Ground state of 21 particles with the Riesz repulsion 1/r² in a 3D quartic trap

21 identical classical particles move in 3 dimensions, each with the energy U = ρ⁴/4 at distance ρ from the centre. Each of the 210 pairs adds v = 1/r², with r the straight-line distance. Enclose the lowest energy E₀ over all configurations.

Bounds are rounded outwards (lower ones down, upper ones up). Gaps come from the printed bounds, and shares of the gap are rounded so that they add up.

The tangent in r² at r = 2.11 gives v ≥ 0.44922 − 0.050452r² (rounded outwards). As Σ_pairs r² ≤ 21 Σρ², each particle is left with U − 1.059492ρ² ≥ −1.1226, and E₀ ≥ 70.7.

The best of 600 numerical descents (point group D3h), with its particles grouped by ρ, and with distances and energies from the unrounded positions:
particles | ρ | nearest r | ΣU | Σv within
1 | 0 | 1.571 | 0 | 0
20 | 1.57 to 1.58 | 1.24 to 1.25 | 30.941 | 53.841
Pairs between rows add 8.040. The total, verified and rounded up, gives E₀ ≤ 92.83.

Let K(x, x′) = Σ_m K_m(ρ, ρ′) P_m(cos γ), with Legendre polynomials of the angle γ at the centre. If each K_m is a positive semidefinite form in a few functions of ρ, then Σ_ij K, with i = j included, is a sum of squares. Subtracting it and sharing the one-body terms among the pairs gives E₀ ≥ 210 min [v − 2K(x, x′) + W(x) + W(x′)] with W = [U − K(x, x)]/20. With functions adapted to the trial configuration above, a semidefinite program picks K at sampled positions, and the minimum is then bounded rigorously on small cells, and far out by the growth of U. Its dual, the relaxed optimum, is a pair distribution that no configuration need have. The table gives its (uncertified) particle count and mean ρ in zones cut midway between the rows above, omitting zones with under 0.01 and merging neighbours whose means nearly coincide. Gaps are relative to 21a|v′(a)| = 26.9, with a = 1.25 the median nearest distance.
functions for m = 0, 1, … | relaxed optimum | lower bound | gap | seconds
3 1 1 1 | 0.51 at 0.65, 20.49 at 1.48 | 84.53 | 31% | 5.1
4 2 2 1 1 | 21 at 1.54 | 90.03 | 10% | 5.9
5 3 2 2 2 1 1 | 0.61 at 0.45, 20.39 at 1.57 | 92.42 | 1.5% | 5.7
5 4 3 3 2 2 2 1 1 | 0.7 at ≈0, 20.3 at 1.57 | 92.53 | 1.1% | 6.1
6 5 4 3 3 3 2 2 2 1 1 0 1 | 0.69 at ≈0, 20.31 at 1.57 | 92.56 | 1.0% | 8.5

A harmonic costs nothing on a thin shell where its own sum vanishes. On the trial's largest row, the unrounded angles give Σ_ij P_m(cos γ) = 0, 0.001, 0.05, 0.16, 6×10⁻⁵, 3.91, 15.3, 101.09, 12.76, 2.68, 8.55, 11.84 for m = 1 to 12. Of the best kernel's gap of 0.27 (with shares from unrounded values), 54% is the trial's Σ_ij K, led by m = 6 (25%), m = 7 (18%), m = 4 (6%) and m = 3 (4%). Passing from sampled positions to whole cells loses 4%, and the rest is pairs above the minimum.

The number n of particles with ρ < 0.8125 is 1 in the trial and 0.69 in the best kernel's relaxed optimum. Once n is fixed, pairs with two, one or no particles there can have separate minima. For n = 1 a new kernel gives 20 × 0.45002 + 190 × 0.43988 ≥ 92.57. One more kernel is made for n = 0 and one for n = 2 to 21 together (39 s in all), and each n takes the best bound from any kernel, the earlier ones included:
n | E, at least
0 | 92.59
1 | 92.57
2 | 93.29
3 | 94.07
4 to 21 | 94.83
Bounds above 92.83 rule out all but n = 0 and 1 for a ground state. In all, 92.57 ≤ E₀ ≤ 92.83, a gap of 0.97% against the tangent's 82%.